A two-dimensional donor with Rashba and Dresselhaus couplings, in a Zeeman field

In effective atomic units, H = ½p² + 2σ_xp_y − ½σ_z − 1/r, with Pauli matrices σ. The Rashba and Dresselhaus constants are 1 and 1, with x along [110]. Enclose E, the lowest level with J_z = L_z + σ_z/2 ≡ −1/2 mod 2, in the 2D continuum.

Bounds, including intermediate ones, are rounded outwards (lower ones down, upper ones up). Gaps and percentages come from the printed numbers.

Without the attraction, H₀ has the lowest band ½p² − √((2p_y)² + 0.5²). At its minimum the spin makes an angle with the field whose cosine is 0.125, and the energy is E₀ = −2²/2 − 0.5²/8 = −65/32.

Absorbing the coupling into a matrix gauge field costs at most 4/2, so the diamagnetic inequality gives E ≥ −2 − 2 − 0.5 = −4.5. Giving 0.25p² to the attraction puts its lowest level in this sector, n = 1/2, at −2/0.5. Then the band of H₀ − 0.25p² starts at −2²/1 − 0.5·0.5²/8 = −257/64. Together, E ≥ −8.016. From above, the trial function e^(−λr) with n, m, spin = 1/2, 0, ↓ has ⟨H⟩ = 0.5λ² − 2λ + 0.5, and λ = 2 gives E ≤ −1.5.

To prove E ≥ ε, show that H − ε has no negative eigenvalue. For a share t of the kinetic energy, write H − ε = [t(p² + λ²)/2 − 1/r] + W. The bracket is diagonal in the Sturmians, which are Coulomb functions with the common exponent λ and ⟨1/r⟩ = 1. Its entries are tλn − 1, with n = radial nodes + |m| + ½, so only the first few are negative. If W ≥ 0, then W ≥ WP(PWP)⁻¹PW for any projector P (Aronszajn), and with P on a few Sturmians that leaves a finite matrix. For one function φ, with w = ⟨s, Wφ⟩ on each Sturmian s, the determinant changes sign, so that one negative eigenvalue is lifted, if ⟨φ, Wφ⟩ + Σw²/(tλn − 1) < 0. Sturmians left out of a table have w = 0.

Take t = 0.37, λ = 3 and ε = −4.9. Then the band of H₀ − 0.185p² starts at −2²/1.26 − 0.63·0.5²/8 ≥ −3.19430. That is at least ε + tλ²/2 = −3.235, so W ≥ 0. For the single Sturmian φ with n, m, spin = 1/2, 0, ↓,
  Wφ = [0.945/r + 0.4 + 2σ_xp_y − ½σ_z]φ.
The table has each operator's element between s and φ at λ = 1. By scaling, w is their sum with the weights 0.4/3 ≈ 0.13333, 2 and −0.5/3 ≈ −0.16667, plus 0.945 for s = φ.
s (n, m, spin) | overlap | σ_xp_y | σ_z | w | tλn − 1 | w²/(tλn − 1)
1/2, 0, ↓ | 1/2 | 0 | −1/2 | 1.095 | −0.445 | −2.694
3/2, 0, ↓ | −1/2 | 0 | 1/2 | −0.1500 | 0.665 | 0.03383
3/2, 1, ↑ | 0 | √2/4 | 0 | 0.7071 | 0.665 | 0.7519
3/2, −1, ↑ | 0 | −√2/4 | 0 | −0.7071 | 0.665 | 0.7519
The last column and ⟨φ, Wφ⟩ = 1.095 add up to −0.061 < 0. That lifts the bracket's only negative entry, so E ≥ −4.9.

A mixture φ = Σ c·s does better, at t = 0.29, λ = 3 and ε = −4.22. Then the band of H₀ − 0.145p² starts at −2²/1.42 − 0.71·0.5²/8 ≥ −2.83909. That covers ε + tλ²/2 = −2.915. With ⟨X⟩ for ⟨s, Xφ⟩ at λ = 3,
  w = ⟨s, Wφ⟩ = 2.13·n·c − 0.28⟨1⟩ + 2⟨σ_xp_y⟩ − 0.5⟨σ_z⟩.
s (n, m, spin) | c | ⟨1⟩ | ⟨σ_xp_y⟩ | ⟨σ_z⟩ | w | tλn − 1 | w²/(tλn − 1)
1/2, 0, ↓ | 5 | 0.8333 | −0.7071 | −0.8333 | 4.094 | −0.565 | −29.67
3/2, 0, ↓ | 0 | −0.8333 | 0 | 0.8333 | −0.1833 | 0.305 | 0.11
3/2, 1, ↑ | −1 | −0.50000 | 1.7678 | −0.50000 | 0.7306 | 0.305 | 1.750
3/2, −1, ↑ | 1 | 0.50000 | −1.7678 | 0.50000 | −0.7306 | 0.305 | 1.750
5/2, 0, ↓ | 0 | 0 | 0.7071 | 0 | 1.414 | 1.175 | 1.702
5/2, 1, ↑ | 0 | 0.2887 | 0 | 0.2887 | −0.2252 | 1.175 | 0.043
5/2, −1, ↑ | 0 | −0.2887 | 0 | −0.2887 | 0.2252 | 1.175 | 0.043
5/2, 2, ↓ | 0 | 0 | −0.8660 | 0 | −1.732 | 1.175 | 2.553
5/2, −2, ↓ | 0 | 0 | −0.8660 | 0 | −1.732 | 1.175 | 2.553
Here Σ cw = 19.01 and the last column sums to −19.17. Their total is negative, so E ≥ −4.22.

Now P takes all Sturmians with n ≤ N. The upper bound is Rayleigh–Ritz's in the same shells, with its own λ, and both are checked in interval arithmetic.
N | functions | λ | t | lower | upper | gap/binding | seconds, given λ
1/2 | 1 | 3 | 0.37 | −4.9 | −1.5 | 1.9 | 0.009
3/2 | 4 | 2.9 | 0.3 | −4.19 | −3.34 | 0.47 | 0.009
5/2 | 9 | 2.9 | 0.27 | −3.938 | −3.73 | 0.11 | 0.009
9/2 | 25 | 2.9 | 0.265 | −3.8603 | −3.8501 | 0.0056 | 0.01
13/2 | 49 | 2.9 | 0.264 | −3.85668 | −3.85621 | 2.6e-4 | 0.02
19/2 | 100 | 2.9 | 0.264 | −3.8565109 | −3.8565065 | 2.4e-6 | 0.03
27/2 | 196 | 2.9 | 0.26 | −3.8565093350 | −3.8565093279 | 3.9e-9 | 0.04
The binding energy obeys 1.8252593279 ≤ E₀ − E ≤ 1.8252593350, and relative gaps use its lower end. The earlier lower bounds fall short of the best upper one by 35% (diamagnetic inequality), 228% (shared kinetic energy), 57% (one-function projection) and 20% (mixture).

Perturbation theory from −2 adds 0.5 at first order, and −2 (|m| = 1) at second order. Its total, −3.500, is above the best upper bound by 20% of the binding energy.

Keeping only the lowest angular momenta, at N = 13/2 and the same λ, with t searched afresh:
max abs(m) | its weight in ψ at N = 27/2 (uncertified) | lower | upper
0 | 0.5329 | −4.9 | −1.4
1 | 0.3718 | −4.15 | −3.44
2 | 0.0728 | −3.920 | −3.776
3 | 0.0183 | −3.871 | −3.840
4 | 0.0033 | −3.8593 | −3.8530

The best Ritz function's moments (uncertified), with the first trial's in brackets, are ⟨1/r⟩ ≈ 3.71 (4.00), ⟨r⟩ ≈ 0.541 (0.500), ⟨σ_xp_y⟩ ≈ −2.11 (0) and ⟨σ_z⟩ ≈ −0.218 (−1.00).

Other levels, bounded the same way:
sector | level | lower | upper | level − E ≥ | ≤
J_z ≡ 1/2 mod 2 | 1 | −4.2074 | −4.2073 | −0.3509 | −0.3507

Varying the Zeeman field:
Zeeman field | E₀ | binding at least | at most
0 | −2 | 1.9999 | 2.0001
0.25 | −257/128 | 1.9119 | 1.9120
0.5 | −65/32 | 1.8252 | 1.8253
1 | −2.125 | 1.6587 | 1.6588
2 | −2.5 | 1.3626 | 1.3627